A rational local energy for a linear rotor in an axial field

(a) A linear rotor has H = L² + V with V = cos θ − cos²θ, in units of its rotational constant. E₀ is its lowest energy. Bound E₀ by Barta's inequality, with a polynomial factor in the positive function, and by a trial state.
(b) As in (a), with V = cos θ − 2 cos²θ.
(c) As in (a), with V = cos θ − 4 cos²θ.

Bounds are rounded outwards (lower ones down, upper ones up). Gaps and percentages come from the rounded numbers as printed.

(a) The ground state has no node, so work among functions of θ alone. Here ∇²ψ = ψ″ + ψ′ cot θ, with weight sin θ. With c = cos θ ∈ [−1, 1], V = c − c².

If ψ > 0 and U = Hψ/ψ, the energy of any gψ is ∫ψ²(g′² + Ug²) with the same weight, so E₀ ≥ inf U.

Take ψ = 1 − c/3. Then
  ψ′ = (1/3) sin θ
  ∇²ψ = 2c/3
  U = (c³/3 − 4c²/3 + c/3)/(1 − c/3)
  (3 − c)(U + 3/2) = c³ − 4c² − c/2 + 9/2 = (c + 1)[(1 − c)(4 − c) + 1/2] ≥ 0
so E₀ ≥ −3/2 = −1.5.

Take ψ = 1 − c/2 + c²/3. Then
  ψ′ = (1/2 − 2c/3) sin θ
  ∇²ψ = −2c² + c + 2/3
  U = (−c⁴/3 + 5c³/6 + c²/2 − 2/3)/(1 − c/2 + c²/3)
  (2c² − 3c + 6)(U + 8/11) = −2c⁴ + 5c³ + 49c²/11 − 24c/11 + 4/11 = (c + 1)[(49/11)(c − 2/7)² + c²(28/11 − 2c)] ≥ 0
so E₀ ≥ −8/11 > −0.728.

Upper bound, from the last function. Averaging over the normalized measure, ⟨cⁿ⁺²⟩/⟨cⁿ⟩ = (n + 1)/(n + 3) and odd moments vanish, so ⟨c²⟩ = 1/3, ⟨c⁴⟩ = 1/5 and ⟨c⁶⟩ = 1/7. Then
  norm = ⟨c⁴/9 − c³/3 + 11c²/12 − c + 1⟩ = 1/45 + 11/36 + 1 = 239/180
  kinetic = ⟨−4c⁴/9 + 2c³/3 + 7c²/36 − 2c/3 + 1/4⟩ = −4/45 + 7/108 + 1/4 = 61/270
  potential = ⟨−c⁶/9 + 4c⁵/9 − 5c⁴/4 + 23c³/12 − 2c² + c⟩ = −1/63 − 1/4 − 2/3 = −235/252
and E₀ ≤ (61/270 − 235/252)/(239/180) = −2671/5019 < −0.532.

So −0.728 ≤ E₀ ≤ −0.532, a gap of 13% of the zero-point energy (1.46). Numerically (uncertified) E₀ ≈ −0.5411. On the same scale the lower bounds −1.500 and −0.728 miss it by 66% and 13%, and the upper by 0.62%.

(b) With c = cos θ ∈ [−1, 1], V = c − 2c².

Take ψ = 1 − c/3. Then
  ψ′ = (1/3) sin θ
  ∇²ψ = 2c/3
  U = (2c³/3 − 7c²/3 + c/3)/(1 − c/3)
  (3 − c)(U + 5/2) = 2c³ − 7c² − 3c/2 + 15/2 = (c + 1)[(1 − c)(7 − 2c) + 1/2] ≥ 0
so E₀ ≥ −5/2 = −2.5.

Take ψ = 1 − 3c/5 + 3c²/5. Then
  ψ′ = (3/5 − 6c/5) sin θ
  ∇²ψ = −18c²/5 + 6c/5 + 6/5
  U = (−6c⁴/5 + 9c³/5 + c² − c/5 − 6/5)/(1 − 3c/5 + 3c²/5)
  (3c² − 3c + 5)(U + 11/8) = −6c⁴ + 9c³ + 73c²/8 − 41c/8 + 7/8 = (c − 1/4)²(c + 1)(12 − 6c) + (1/2)(c + 1/2)² ≥ 0
so E₀ ≥ −11/8 = −1.375.

Upper bound, from the last function. Averaging over the normalized measure, ⟨cⁿ⁺²⟩/⟨cⁿ⟩ = (n + 1)/(n + 3) and odd moments vanish, so ⟨c²⟩ = 1/3, ⟨c⁴⟩ = 1/5 and ⟨c⁶⟩ = 1/7. Then
  norm = ⟨9c⁴/25 − 18c³/25 + 39c²/25 − 6c/5 + 1⟩ = 9/125 + 13/25 + 1 = 199/125
  kinetic = ⟨−36c⁴/25 + 36c³/25 + 27c²/25 − 36c/25 + 9/25⟩ = −36/125 + 9/25 + 9/25 = 54/125
  potential = ⟨−18c⁶/25 + 9c⁵/5 − 96c⁴/25 + 99c³/25 − 16c²/5 + c⟩ = −18/175 − 96/125 − 16/15 = −5086/2625
and E₀ ≤ (54/125 − 5086/2625)/(199/125) = −3952/4179 < −0.945.

So −1.375 ≤ E₀ ≤ −0.945, a gap of 21% of the zero-point energy (2.04). Numerically (uncertified) E₀ ≈ −0.9634. On the same scale the lower bounds −2.500 and −1.375 miss it by 75% and 20%, and the upper by 0.90%.

(c) With c = cos θ ∈ [−1, 1], V = c − 4c².

Take ψ = 1 − c/3. Then
  ψ′ = (1/3) sin θ
  ∇²ψ = 2c/3
  U = (4c³/3 − 13c²/3 + c/3)/(1 − c/3)
  (3 − c)(U + 9/2) = 4c³ − 13c² − 7c/2 + 27/2 = (c + 1)[(1 − c)(13 − 4c) + 1/2] ≥ 0
so E₀ ≥ −9/2 = −4.5.

Take ψ = 1 − c/3 + 4c²/3. Then
  ψ′ = (1/3 − 8c/3) sin θ
  ∇²ψ = −8c² + 2c/3 + 8/3
  U = (−16c⁴/3 + 8c³/3 + 11c²/3 + c/3 − 8/3)/(1 − c/3 + 4c²/3)
  (4c² − c + 3)(U + 11/4) = −16c⁴ + 8c³ + 22c² − 7c/4 + 1/4 = (c + 1)[4(c − 1/4)² + c²(20 − 16c)] ≥ 0
so E₀ ≥ −11/4 = −2.75.

Upper bound, from the last function. Averaging over the normalized measure, ⟨cⁿ⁺²⟩/⟨cⁿ⟩ = (n + 1)/(n + 3) and odd moments vanish, so ⟨c²⟩ = 1/3, ⟨c⁴⟩ = 1/5 and ⟨c⁶⟩ = 1/7. Then
  norm = ⟨16c⁴/9 − 8c³/9 + 25c²/9 − 2c/3 + 1⟩ = 16/45 + 25/27 + 1 = 308/135
  kinetic = ⟨−64c⁴/9 + 16c³/9 + 7c² − 16c/9 + 1/9⟩ = −64/45 + 7/3 + 1/9 = 46/45
  potential = ⟨−64c⁶/9 + 16c⁵/3 − 12c⁴ + 49c³/9 − 14c²/3 + c⟩ = −64/63 − 12/5 − 14/9 = −174/35
and E₀ ≤ (46/45 − 174/35)/(308/135) = −933/539 < −1.73.

So −2.75 ≤ E₀ ≤ −1.73, a gap of 33% of the zero-point energy (3.07). Numerically (uncertified) E₀ ≈ −1.929. On the same scale the lower bounds −4.50 and −2.75 miss it by 84% and 27%, and the upper by 6.5%.